The second D° level of four bosons on a centre of charge 4, by projecting the repulsion

Four identical spinless bosons of unit mass and charge −1 move around a fixed charge Z = 4. In the continuum and in atomic units, H = Σᵢ(pᵢ²/2 − 4/rᵢ) + Σᵢ<ⱼ 1/rᵢⱼ. The sector D° has L = 2 and odd parity, with multiplets at E₁ ≤ E₂ ≤ …. Enclose E₂.

Bounds and ranges are rounded outwards (lower ends down, upper ends up), with the blocks' levels rounded down. The shares kept and each step's gap come from the printed numbers.

Without repulsion the orbitals lie at −8/n², and D° begins with 1s²2p3d at −18.889; 1s²2p4d at −18.5; 1s²2p5d at −18.32. So E₂ ≥ −18.5. As Z → ∞ the second level becomes 1s²2p4d. The hydrogenic Slater integrals of 1s²2p4d, in units of Z, are F⁰ = 5/8 for 1s²; F⁰ = 59/243, G¹ = 112/2187 for 1s2p; F⁰ = 121973/1953125, G² = 32192/48828125 for 1s4d; F⁰ = 14233/236196, F² = 773/59049, G¹ = 19120/1594323, G³ = 3920/531441 for 2p4d.

For a projector P on pair functions, Cauchy–Schwarz gives 1/r₁₂ ≥ P(P r₁₂ P)⁻¹P (Bazley). With a single function this replaces ⟨1/r₁₂⟩ by 1/⟨r₁₂⟩. At Z = 4 the six pairs of 1s²2p4d D° are:
pair | number | ⟨1/r₁₂⟩ | ⟨r₁₂⟩ | share kept
1s² S | 1 | F⁰ = 2.500 | 0.5469 | 73%
1s2p P° | 2 | F⁰ + G¹/3 = 1.039 | 1.277 | 75%
1s4d D | 2 | F⁰ + G²/5 = 0.2503 | 5.265 | 76%
2p4d D° | 1 | F⁰ − F²/5 − G¹/5 + 3G³/35 = 0.2235 | 5.448 | 82%
Summed over pairs, that keeps 3.96 of a repulsion of 5.30.

Let P cover all pairs from 1s, 2p, 3d–4d, so that a boson outside this set feels no repulsion. Lower all omitted orbitals of each l to the first of them, written for instance ≥3p (Fox). This comparison Hamiltonian splits into blocks. The inner block, with all four in the set, has 27 states, starting at −14.616 and −14.236. The others have infinitely degenerate levels. Here are the lowest few, one for each symmetry of the core, which is named by its largest component:
1s² S + ≥3p, ≥5d: −14.165 − 8/9 − 8/25 ≥ −15.374
1s²4d D + ≥3p: −14.389 − 8/9 ≥ −15.278
1s²2p P° + ≥5d: −14.595 − 8/25 ≥ −14.915
The first undercuts −14.236, so E₂ ≥ −15.374.

Next we add hydrogenic shells or compact orbitals r^(l+j) exp(−8r), j = 0, 1, …, whose one-boson levels are also replaced by lower bounds. Compact (1,1) means one s and one p in all. At each step E₂ lies above the lesser of the two block columns, and below full CI in the same orbitals, all verified in interval arithmetic. Gaps are relative to 4.322, the best CI energy's rise above −18.5, and times leave out the integrals and the other moves.
step | added | states | inner block's second level | lowest other block | CI | gap | seconds | other moves tried, and their gaps
1 | 1s, 2p, 3d–4d | 27 | −14.236 | S + ≥3p, ≥5d at −15.374 | −12.824 | 59% | 0.08 | –
2 | 3p–4p, 5d–6d, 4f–5f | 1835 | −14.706 | P° + ≥7d at −14.848 | −14.004 | 20% | 0.7 | compact (1,1): 49%
3 | compact (1,1) | 2816 | −14.399 | P° + ≥7d at −14.541 | −14.068 | 11% | 0.8 | 7d–8d: 18%
4 | compact (2,2,1) | 5997 | −14.274 | P° + ≥7d at −14.415 | −14.132 | 6.5% | 1.6 | 7d–8d: 9.1%
5 | 7d–8d | 11382 | −14.285 | P° + ≥9d at −14.350 | −14.148 | 4.7% | 6.0 | –
6 | compact (3,3,2,1) | 25428 | −14.241 | P° + ≥9d at −14.306 | −14.170 | 3.1% | 11 | 9d–10d: 3.9%
7 | 9d–10d | 40128 | −14.241 | P° + ≥11d at −14.274 | −14.170 | 2.4% | 8.6 | compact (5,4,3,2): 2.5%
8 | compact (5,4,3,2) | 76802 | −14.223 | P° + ≥11d at −14.255 | −14.178 | 1.8% | 12 | –
Step 2 moves the limiting block's ≥3p to ≥5p and ≥5d to ≥7d, worth 8(1/9 − 1/25 + 1/25 − 1/49) = 0.726, and the bound, now set by P° + ≥7d, gains 0.526. Step 5 moves the limiting block's ≥7d to ≥9d, worth 8(1/49 − 1/81) = 0.0645, and the bound, now set by P° + ≥9d, gains 0.065. The block P° + ≥11d still limits the last step. Further shells weren't added, within the limits set on the ladder. Thus −14.255 ≤ E₂ ≤ −14.178, from step 8.

These diagnostics are uncertified, and use unrounded values. The last CI state's repulsion of 3.36 comes mainly from the pair symmetries below. The fourth column is the share that the projection misses in each step's own CI state. The last is how far the second inner level, whichever state that then is, falls if this symmetry's repulsion is dropped.
symmetry | pairs | repulsion | missed at steps 1–8 | fall
S | 1.00 | 2.19 | 27%, 26%, 6.3%, 2.8%, 2.8%, 1.9%, 1.9%, 1.5% | 2.31
P° | 2.00 | 0.955 | 24%, 2.8%, 2.0%, 1.3%, 1.4%, 0.85%, 0.85%, 0.57% | 1.50
D | 2.00 | 0.146 | 19%, 0.85%, 0.80%, 0.75%, 0.11%, 0.086%, 0.068%, 0.055% | 0.397
D° | 1.00 | 0.0673 | 15%, 1.2%, 1.2%, 1.1%, 0.48%, 0.46%, 0.45%, 0.43% | 0.0906
In all 0.039 is missed, 85% of it in S pairs, against a last gap of 0.077 that includes a drop of 0.032 to the block P° + ≥11d. Traces aside, the CI state (in brackets, the inner block's) has 1.998 (1.998) s, 1.002 (1.001) p and 1.000 (1.000) d bosons, and in unscreened orbitals it includes 20% (21%) 1s²2p6d, 19% (20%) 1s²2p7d, 18% (17%) 1s²3p6d and 18% (16%) 1s²3p7d.

A core with L = 0 and even parity can't couple with a free boson to D°. The D° continuum starts at the lowest P° level of three bosons, which a separate calculation puts in [−14.147, −14.146]. So E₂ is bound by 0.031 to 0.109. Step 8's other eigenvalues put E₁ in [−14.255, −14.207]. With the inner block's next level in place of its second, the best step gives only E₃ ≥ −14.255, which proves no gap above E₂.

Beyond first order, Δ = E₂ + (37/32)Z² − 1.32578Z lies in [−1.059, −0.981]. Projection and CI at other charges give:
Z = 6 (1s, 2p–3p, 3d–7d + 25 compact): E₂ in [−34.725, −34.658], Δ in [−1.055, −0.987]
Z = 10 (1s, 2p–3p, 3d–6d + 25 compact): E₂ in [−103.501, −103.347], Δ in [−1.134, −0.979]